Freezing one spin at a time: a lower bound for a 10-site piece of the square lattice in the Hubbard model

The sites, with one orbital each, lie on a square grid:

 1   2   3
 4   5   6   7
     8   9  10

The 13 nearest-neighbour bonds are 1–2–3, 4–5–6–7, 8–9–10, 1–4, 2–5, 3–6, 5–8, 6–9 and 7–10. The Hamiltonian is H = −Σ tᵢⱼhᵢⱼ + U Σ nᵢ↑nᵢ↓, where hᵢⱼ = Σσ (c†ᵢσ cⱼσ + h.c.) hops along a bond. The hopping tᵢⱼ is 0.3 on the diagonals 1–5, 2–4, 2–6, 3–5, 3–7, 4–8, 5–9, 6–8, 6–10 and 7–9, and 1 on the other bonds, with U = 3.

We bound E₀, the lowest energy of this finite lattice model with eight electrons, from below using only 10×10 matrices.

Bounds are rounded outwards (lower ones down, upper ones up), unless marked “about”. Gaps and percentages come from the printed numbers.

The one-electron levels are −3.461, −1.995, −1.008, −0.563, 0.307, 0.824, 0.967, 1.027, 1.689 and 2.211, so eight free electrons close a shell below a gap of 0.870. Minimizing the one-body part and the interaction separately gives about −14.05. From above, the best determinant found, which breaks spin symmetry with |n↑ − n↓| up to 0.47, gives −9.259 and a Lanczos vector of spin 0 over 44,100 determinants gives E₀ ≤ −10.360, a correlation energy of 1.101.

Every multiplet has a state with four electrons of each spin. Write H = H↑ + H↓, where H↑ has the up spins' one-body terms and half of the interaction. The down electrons don't move in H↑ (a Falicov–Kimball model), so its minimum is found by freezing them on four sites, raising those by 1.5, and filling the lowest four levels. H↓ has the same minimum. There are 210 patterns, in 110 symmetry classes, and all were bounded in interval arithmetic in <0.01 s. These are the lowest eight and the highest two. A bond is cut if just one of its ends holds a frozen electron.

frozen on | equivalent patterns | nearest-neighbour bonds cut | moving electrons there | energy ≥
{2, 4, 7, 9} | 1 | 10 | 0.78 | −5.4184
{2, 4, 6, 7} | 2 | 9 | 0.78 | −5.4122
{4, 5, 6, 7} | 1 | 6 | 0.77 | −5.4083
{2, 4, 5, 7} | 2 | 7 | 0.79 | −5.4083
{2, 4, 6, 9} | 2 | 10 | 0.81 | −5.3897
{2, 5, 6, 7} | 2 | 7 | 0.81 | −5.3885
{2, 4, 5, 9} | 2 | 8 | 0.83 | −5.3742
{2, 4, 5, 6} | 2 | 7 | 0.84 | −5.3692
{1, 3, 4, 6} | 2 | 6 | 0.90 | −4.9261
{1, 3, 4, 10} | 2 | 6 | 0.98 | −4.9119

With {2, 4, 7, 9} frozen, the filled levels are −3.047, −1.331, −0.679 and −0.361, and the next is 0.851. Before rounding, the filled levels add up to the table's first energy, so E₀ ≥ 2×(−5.4184) = −10.8368. That closes 87% of the distance from −14.05 to the upper bound and leaves 43% of the correlation energy.

Nothing yet makes the frozen and the moving electrons share one density, as the two spins do at Sᶻ = 0 in any multiplet. Adding Σ wᵢ(nᵢ↑ − nᵢ↓) to H↑ and subtracting it from H↓ leaves H unchanged, and keeps the halves mirror images. A moving electron now pays wᵢ and a frozen one −wᵢ. The table gives mean densities per spin and site for the pattern above, each rounded on its own, and tuned values of w, with w₁ = 0.

equivalent sites | frozen | moving | trial state | w
1, 10 | 0 | 0.65 | 0.43 | 0
2, 9 | 1 | 0.21 | 0.37 | −0.02
3, 8 | 0 | 0.56 | 0.43 | 0.05
4, 7 | 1 | 0.18 | 0.41 | −0.04
5, 6 | 0 | 0.41 | 0.36 | −0.03

lowest patterns now | bonds cut | filled levels' sum ≥ | Σw over the pattern | energy ≥
{2, 4, 7, 9} | 10 | −5.4110 | −0.12 | −5.2910
{2, 3, 4, 8} | 7 | −5.2505 | 0.04 | −5.2905
{1, 5, 6, 10} | 10 | −5.3480 | −0.06 | −5.2880
{1, 3, 7, 9} | 9 | −5.2974 | −0.01 | −5.2874
{1, 3, 5, 9} | 11 | −5.2871 | 0 | −5.2871
{1, 3, 5, 10} | 10 | −5.2669 | 0.02 | −5.2869

So E₀ ≥ 2×(−5.2910) = −10.5820, and the gap shrinks by 53%, to 20% of the correlation energy. For other U and electron numbers N the same steps give:

U | N | a lowest pattern at w = 0 | bonds cut | E₀ ≥ | with tuned w | E₀ ≤ (determinant)
−4 | 8 | {1, 3, 8, 10} | 8 | −23.786 | −23.470 | −21.458
0.5 | 8 | {2, 5, 6, 9} | 8 | −13.380 | −13.301 | −13.241
2 | 8 | {2, 4, 7, 9} | 10 | −11.698 | −11.481 | −10.819
4 | 8 | {4, 5, 6, 7} | 6 | −10.129 | −9.896 | −8.080
8 | 8 | {4, 5, 6, 7} | 6 | −8.451 | −8.323 | −5.725
16 | 8 | {1, 2, 3, 8} | 5 | −7.296 | −7.215 | −4.276
3 | 2 | {1} | 2 | −6.837 | −6.649 | −6.540
3 | 4 | {3, 8} | 4 | −10.535 | −10.029 | −9.613
3 | 6 | {1, 4, 10} | 4 | −11.476 | −11.211 | −10.270
3 | 10 | {1, 3, 5, 7, 9} | 13 | −8.544 | −8.528 | −6.765
3 | 12 | {2, 3, 5, 6, 8, 9} | 4 | −3.658 | −3.166 | −1.544
3 | 14 | {1, 2, 3, 4, 5, 6, 9} | 4 | 3.032 | 3.246 | 4.342